Ground-state bootstrap of a soft mode with three components

On the whole of ℝ³, with ħ = 1, H = ½(p_x² + p_y² + p_z²) + V and
  V = 2(x² + y² + z²) + (x² + y² + z²)² + 0.5(x²y² + x²z² + y²z²) − 0.25(x + y + z).
Bound the ground energy E₀ on both sides.

Bounds, including derived ones, are rounded outwards (lower ones down, upper ones up). Widths, growth factors and percentages come from the printed numbers, and keep two significant digits.

Expanded, V = x⁴ + 2.5x²y² + 2.5x²z² + y⁴ + 2.5y²z² + z⁴ + 2x² + 2y² + 2z² − 0.25x − 0.25y − 0.25z. The ground state is invariant under (y, z) → (z, y) and (x, y) → (y, x). The partial derivatives of V are
  V_x = 4x³ + 5xy² + 5xz² + 4x − 0.25
  V_y = 5x²y + 4y³ + 5yz² + 4y − 0.25
  V_z = 5x²z + 5y²z + 4z³ + 4z − 0.25
Stationarity, ⟨[H, O]⟩ = 0, gives
  O = xp_x: ⟨p_x²⟩ = 4⟨x⁴⟩ + 5⟨x²y²⟩ + 5⟨x²z²⟩ + 4⟨x²⟩ − 0.25⟨x⟩
  O = p_x: 4⟨x³⟩ + 5⟨xy²⟩ + 5⟨xz²⟩ + 4⟨x⟩ − 0.25 = 0
So E₀ = ⟨ε⟩, with ε = 3x⁴ + 7.5x²y² + 7.5x²z² + 3y⁴ + 7.5y²z² + 3z⁴ + 4x² + 4y² + 4z² − 0.375x − 0.375y − 0.375z.

Every state has ⟨O†O⟩ ≥ 0, and the ground state also has ⟨O†[H, O]⟩ ≥ 0, as O cannot lower its energy. For O = ∂_x + W, with a polynomial W, these are ⟨P⟩ ≥ 0 and ⟨N⟩ ≥ 0, where
  P = xV_x + W² − W_x, N = ½V_xx − 2WV_x + 0.5|∇W|², and likewise in the other variables.

From below:
  O = ∂_x − 0.1 + 2.5x: P₁ = 4x⁴ + 5x²y² + 5x²z² + 10.25x² − 0.75x − 2.49
  O = ∂_y − 0.1 + 2.5y: P₂ = 5x²y² + 4y⁴ + 5y²z² + 10.25y² − 0.75y − 2.49
  O = ∂_z − 0.1 + 2.5z: P₃ = 5x²z² + 5y²z² + 4z⁴ + 10.25z² − 0.75z − 2.49
  ε − 0.5P₁ − 0.5P₂ − 0.5P₃ = x⁴ + 2.5x²y² + 2.5x²z² + y⁴ + 2.5y²z² + z⁴ − 1.125x² − 1.125y² − 1.125z² + 3.735
This equals 3.41 + 0.52x²y² + 0.52x²z² + 0.52y²z² + vᵀGv, where the positive pivots of G's Gaussian elimination show that it is a sum of squares:
  v = (z², y², x², 1), G = [1, 0.99, 0.99, −0.5625; 0.99, 1, 0.99, −0.5625; 0.99, 0.99, 1, −0.5625; −0.5625, −0.5625, −0.5625, 0.325], pivots ≈ 1.0, 0.020, 0.015, 0.0065
Hence E₀ ≥ 3.41.

From above:
  O = ∂_x + 3x: N₄ = −24x⁴ − 30x²y² − 30x²z² − 18x² + 2.5y² + 2.5z² + 1.5x + 6.5
  O = ∂_y + 3y: N₅ = −30x²y² − 24y⁴ − 30y²z² + 2.5x² − 18y² + 2.5z² + 1.5y + 6.5
  O = ∂_z + 3z: N₆ = −30x²z² − 30y²z² − 24z⁴ + 2.5x² + 2.5y² − 18z² + 1.5z + 6.5
  −ε − 0.18N₄ − 0.18N₅ − 0.18N₆ − 0.02V_x − 0.02V_y − 0.02V_z = 1.32x⁴ + 3.3x²y² + 3.3x²z² + 1.32y⁴ + 3.3y²z² + 1.32z⁴ − 0.08x³ − 0.1x²y − 0.1x²z − 0.1xy² − 0.1xz² − 0.08y³ − 0.1y²z − 0.1yz² − 0.08z³ − 1.66x² − 1.66y² − 1.66z² + 0.025x + 0.025y + 0.025z − 3.495
This is −4.05 plus a sum of squares, whose exact Gram matrix has size 10.
Hence E₀ ≤ 4.05.

Give weight 1 to x, y and z and weight 2 to each momentum. Both conditions, for all O up to a total weight, and stationarity, for products of two such O, form a semidefinite program in the moments. Its least and greatest ⟨H⟩ bound E₀, and its duals are checked exactly. The width between the bounds is relative to the zero-point energy, E₀ − min V ≈ 3.70.

constraints | free moments | lower | upper | width | seconds
⟨V⟩ with position moments only | 10 | −0.0233 | none | — | 0.02
weight 2, without ⟨O†[H, O]⟩ ≥ 0 | 9 | 3.42 | none | — | 0.02
weight 2 (13 operators) | 13 | 3.42 | 4.02 | 0.16 | 0.04
weight 3 (32 operators) | 34 | 3.67387 | 3.691 | 0.0046 | 0.2
weight 4 (71 operators) | 62 | 3.6746138 | 3.674705 | 2.5×10⁻⁵ | 2
weight 5 (140 operators) | 118 | 3.67461566 | 3.67461569 | 8.1×10⁻⁹ | 17

Trial states give E₀ ≤ 3.6801 (Hartree product) and E₀ ≤ 3.67461567 (24 oscillator states a variable). The bootstrap's upper bound passes the first at weight 4.

With constraints left out at weight 3, each bound's distance from the opposite end of the best interval, [3.67461566, 3.67461567], grows by the factor in brackets:

restriction | lower | upper
momenta appear in no product | 3.6703 (×5.8) | 4.00 (×20)
no O above weight 2 mixes variables | 3.617 (×77) | 3.765 (×5.5)
no O above weight 2 mixes three variables | 3.67387 (×1.0) | 3.691 (×1.0)
⟨O†O⟩ only without momenta | 1.88 (×2400) | 4.00 (×20)
⟨O†O⟩ only to weight 2 | 3.42 (×340) | 4.02 (×21)

The same constraints bound other means. The further columns are uncertified.

mean of | certified at weight 3 | a loose optimum at weight 2, without ⟨O†[H, O]⟩ ≥ 0 | Hartree product state
x | [0.0314, 0.0332] | 0.030 | 0.032
x² | [0.1786, 0.1806] | 0.20 | 0.18
xy | [0.0003, 0.0016] | 0.00076 | 0.0010
x⁴ | [0.0937, 0.0978] | 0.12 | 0.093
p_x² | [1.4002, 1.4088] | 1.26 | 1.40

The covariance of x and y is in [−0.0009, 0.0007], which leaves its sign open. The variance of x is at least 0.177, so the dipole sum rule makes its polarizability at least 4 × 0.177² ≥ 0.125. A Gaussian with variances 0.18, 0.18 and 0.18, centred at (0.03, 0.03, 0.03), gives E₀ ≤ 3.6862, above the best upper bound by 0.31% of the zero-point energy.